The 0–0 Franck–Condon factor for ¹²¹Sb¹H⁻ → ¹²¹Sb¹H

In the photodetachment of ¹²¹Sb¹H⁻, each electronic state has a vibrational Hamiltonian H = −B d²/dρ² + V on ρ = r/rₑ > 0, where r is the bond length and z = 1 − 1/ρ. In cm⁻¹, for the reduced mass 0.99949 u, without rotation or electron spin:

¹²¹Sb¹H⁻ (²Π): rₑ = 1.744 Å, B = 5.545, V = 146500z² − 89000z³ − 133000z⁴ − 75000z⁵ + 700000z⁶, fitted to CCSD(T)/def2-TZVPPD energies from 1.42 to 2.40 Å.
¹²¹Sb¹H (³Σ⁻): rₑ = 1.724 Å, B = 5.675, V = 164200z² − 77000z³ − 204000z⁴ − 194000z⁵ + 1100000z⁶, fitted to CCSD(T)/def2-TZVPP energies from 1.38 to 2.42 Å.

Outside those ranges each V is only made to keep a single well. These rounded numbers define the problem. Use energy bounds to enclose q, the squared overlap in r of the two exact ground states. All claims are about this model, not about experiment.

Bounds, including any figure marked "at least", are rounded outwards (lower ones down, upper ones up), with Eckart's ε − L and α rounded up, and β − L down. Percentages, ratios and ⟨V⟩ (as ε less the kinetic energy) come from the printed numbers, but ε − L for several functions does not.

If a trial state has energy ε, and L ≤ E₀ and ε < β ≤ E₁, then Eckart's inequality limits its angle α from the ground state: sin²α ≤ (ε − L)/(β − L), in radians. A better L is Temple's, ε − σ²/(β − ε), where σ² is the energy variance. Kratzer's potential D(z − η)² supplies a first L, and β, through its levels D(1 − η)²(1 − g/n²), with g = D/B and n = v + ½ + √(g + ¼).

For ¹²¹Sb¹H⁻, V ≥ 101380z² (g = 18283) gives L = 747, and V ≥ 101000z² gives β = 2209. The state ρ^161.46 exp(−160ρ) has kinetic energy 5.545·160²/321.92 = 440.95 and ⟨V⟩ ≈ 451.26, so ε ≤ 892.21. Then sin²α ≤ 146/1462, and α ≤ 0.322. Its energy variance is 1485, so Temple's bound is L = 891.07, which gives sin²α ≤ 1.14/1317 and α ≤ 0.0295. On a grid, uncertified, α = 0.0073.

For ¹²¹Sb¹H, V ≥ 115500z² (g = 20352) gives L = 806, and V ≥ 116000(z − 0.001)² − 1 gives β = 2391. The state ρ^168.96 exp(−167.6ρ) has kinetic energy 5.675·167.6²/336.92 = 473.137 and ⟨V⟩ ≈ 482.416, so ε ≤ 955.553. Then sin²α ≤ 150/1585, and α ≤ 0.313. Its energy variance is 1021, so Temple's bound is L = 954.841, which gives sin²α ≤ 0.712/1436 and α ≤ 0.0223. On a grid, uncertified, α = 0.0059.

In r the trial states decay as exp(−91.74312r) and exp(−97.21578r), and peak at 1.7599 and 1.7380 Å. With I(n, k) = Γ(n)/kⁿ their overlap is

I(331.42, 188.9589)/√(I(323.92, 183.48624)·I(338.92, 194.43156)) ≈ 0.99325 ≈ cos 0.11630.

Angles between states obey the triangle inequality, so with Temple's bounds the exact states are 0.11630 ± 0.0518 apart, and 0.972 ≤ q ≤ 0.996. The table's later rows mix in neighbouring powers of ρ, equally on both sides, and θ is the angle between the two trial states.

functions | L from | ε − L of ¹²¹Sb¹H⁻ | α of ¹²¹Sb¹H⁻ | ε − L of ¹²¹Sb¹H | α of ¹²¹Sb¹H | θ | q | width/0.986729 | time
1 | Kratzer | 146 | 0.322 | 150 | 0.313 | 0.1163 | [0.53, 1.00] | 48% | –
1 | Temple | 1.14 | 0.0295 | 0.712 | 0.0223 | 0.11630 | [0.972, 0.996] | 2.4% | 5 ms
3 | Temple | 1.09 | 0.0288 | 0.704 | 0.0222 | 0.11605 | [0.972, 0.996] | 2.4% | 10 ms
5 | Temple | 0.000529 | 0.000634 | 0.00199 | 0.00118 | 0.115509 | [0.98629, 0.98713] | 0.085% | 10 ms
7 | Temple | 0.000179 | 0.000369 | 0.000169 | 0.000344 | 0.1155058 | [0.98655, 0.98689] | 0.034% | 20 ms
9 | Temple | 5.34×10⁻⁷ | 2.02×10⁻⁵ | 1.10×10⁻⁶ | 2.77×10⁻⁵ | 0.11550572 | [0.986706, 0.986729] | 0.0023% | 30 ms

Three functions gain almost nothing over one. From 1 to 9 functions the sum of Temple's two gaps shrinks 1100000-fold, but that of the angles, which go as their square roots, only 1100-fold. In the last row ¹²¹Sb¹H contributes 58% of the total. Harmonic states exp(−a(r − rₑ)²/2), with a₁ = 53.4411 and a₂ = 57.2307 Å⁻² and centres 0.02 Å apart, would give q = [2√(a₁a₂)/(a₁ + a₂)]·exp(−0.02²a₁a₂/(a₁ + a₂)) ≈ 0.98843, too high by at least 0.0016. Since q > ½, no other level of ¹²¹Sb¹H can take a larger share than v = 0. The nine functions put the zero-point energies in [891.93072, 891.93073] and [955.36874, 955.36875], so it changes by an amount in [63.43801, 63.43803] cm⁻¹.

Gaps and ratios use the printed bounds unless stated. Intermediate decimals and uncertified values are each rounded from full precision.